The C5–C6 π bond order in 1,4-azaborine from density matrices under an energy cap

1,4-Azaborine, C₄H₆BN, is the planar ring NH–CH–CH–BH–CH–CH, numbered 1 to 6 in that order. The ring atoms lie on a circle in the yz plane, with z pointing from its centre to N1 and numbers increasing from +z towards +y, and outside bonds are radial. Its bonds, and their symmetric copies, are N1–C2 = 1.36, C2–C3 = 1.37, C3–B4 = 1.53, N–H = 1.01, C–H = 1.09 and B–H = 1.19 Å. Ĥ is the Coulomb Hamiltonian of 6 π electrons (36 more are frozen) in 6 orbitals: π₁² π₂² π₃² of Hartree–Fock (RHF) in cc-pVDZ, and the 3 virtual π combinations closest to the STO-3G space. Its rounded integrals define a finite-basis problem, not the continuum one. Energies are in mEh, with totals counted from E(RHF) = −234.116 Eh. The Fock levels are π₁ −572 (58% on N1), π₂ −350 (28% each on C2 and C6), π₃ −321 (27% each on C3 and C5), π₄ 222 (44% on B4), π₅ 265 (28% each on C3 and C5) and π₆ 465 (37% on B4). Percentages are uncertified weights of orbitals on atoms and, below, of vectors in excitations i → a of the RHF determinant (only the largest are listed).

ψ is the lowest of 95 ¹A₁ states (in C₂v), and A is the C5–C6 π bond order, ½(u†v + v†u) summed over spin, for their atomic p_x orbitals u and v, averaged over its C₂v images. Operators are projected on these states. Atomic orbitals are the valence STO-3G functions, projected on the active orbitals and Löwdin-orthogonalized. Enclose ⟨A⟩ in ψ by semidefinite programs over the 204 elements of the one- and two-electron density matrices, given the electron number N, the spin S and an upper bound U on the energy. Bounds are rounded outwards. Widths are taken from the printed bounds; other table entries, intermediate steps and diagnostics use unrounded values.

The one-electron matrix of A has the rounded eigenvalues −0.25 (×2), 0 (×2), 0.25 (×2). Filling the unrounded ones from either end with 3 pairs gives A₋ = −1 ≤ A ≤ A₊ = 1. Shell by shell, RHF gives 2×0.0778 (π₁) + 2×0.2483 (π₂) + 2×0.0817 (π₃) ≈ 0.816. Every state has ⟨O†O⟩ ≥ 0 for O ~ aa (D), a†a† (Q) and a†a (G), and ⟨O†O + OO†⟩ ≥ 0 for aaa (T1) and a†aa (T2). For O ~ a†a that keep its spin and spatial symmetry, the eigenstate ψ also obeys 7 Brillouin equations ⟨[Ĥ, O]⟩ = 0 (B) and, being the lowest, stability, ⟨[O†, [Ĥ, O]]⟩ ≥ 0 (St). So ⟨A⟩ lies between the extremes of A over all density matrices that pass these tests and have ⟨Ĥ⟩ ≤ U; no gap is needed. With U = −48.77, from full CI, verified dual solutions give these intervals, whose widths are in units of 0.0440, the distance from RHF's 0.8156 to the uncertified true 0.7716:
conditions | largest block | seconds | energy ≥ | ⟨A⟩ | width
D and occupations ≤ 2 | 13 | 0.062 | −1064 | [−0.85, A₊] | 42
DQ | 13 | 0.082 | −118 | [−0.05, 0.90] | 22
DQG | 20 | 0.14 | −55.1 | [0.69, 0.82] | 3.0
DQG + B | 20 | 0.13 | −55.1 | [0.718, 0.796] | 1.8
DQG + T1 + T2 | 112 | 1.7 | −48.91 | [0.762, 0.780] | 0.41
DQG + T1 + T2 + B | 112 | 1.7 | −48.91 | [0.765, 0.777] | 0.27

B removes 40% of the DQG width. It cannot raise the energy bound, since the relaxed set is closed under orbital rotations. T1 and T2 take the distance from that bound to U from 6.33 to 0.14, for which a square-root law predicts a width of 0.13×√(0.14/6.33) ≈ 0.019; it is 0.018. Keeping occupations between 0 and 2, DQG + B gives [0.67, 0.80] without D, [0.67, 0.81] without Q and [−0.05, 0.84] without G.

On states of this N and S, with the squares O†O sorted by O's spin, the DQG certificates read, with rounded multipliers, A − 0.69 ⪰ 0.00566(U − Ĥ) + squares, whose mean in ψ includes 30% from singlet G, 19% from triplet G and 16% from singlet D; and 0.82 − A ⪰ 0.00415(U − Ĥ) + squares, whose mean in ψ includes 37% from singlet G, 27% from triplet G and 14% from singlet Q. DQG's extreme one-electron density matrices (uncertified) differ most in:
element | of A | at the minimum | in ψ | at the maximum
π₃–π₄ | 0.114 | −0.151 | −0.011 | 0.097
π₂–π₅ | 0.029 | −0.083 | −0.014 | 0.029
π₁–π₆ | 0.062 | −0.049 | −0.004 | 0.032
π₃–π₆ | 0.046 | −0.031 | 0.011 | 0.041
The minimum has |⟨[Ĥ, O]⟩| = 81 for the rotation of π₃ into π₄, and a violated doublet T2 condition, led by a†(π₄) a(π₆) a(π₂). The maximum has |⟨[Ĥ, O]⟩| = 95 for the rotation of π₃ into π₄, and a violated doublet T2 condition, led by a†(π₄) a(π₆) a(π₂).

Looser caps give these intervals, beside the extremes over genuine states under the same cap:
cap U | all ¹A₁ states (uncertified) | DQG | DQG + B | DQG + B + St
none | – | [A₋, A₊] | [−0.93, 0.96] | [−0.10, 0.91]
0 (RHF) | [0.57, 0.90] | [0.53, 0.91] | [0.59, 0.84] | [0.59, 0.84]
−47.2 (CISD) | [0.741, 0.800] | [0.68, 0.83] | [0.711, 0.799] | [0.711, 0.799]
−48.77 (full CI) | [0.7691, 0.7742] | [0.69, 0.82] | [0.718, 0.796] | [0.718, 0.796]

Under the RHF cap, DQG + B gives a narrower interval than perfect knowledge of which density matrices belong to states would. With no cap, B and St leave 50% of DQG's interval, and B alone 94%. The RHF value, 0.8156, is first excluded by DQG + B, and DQG + T1 + T2 + B proves that correlation in this space lowers ⟨A⟩ by 0.038 to 0.051.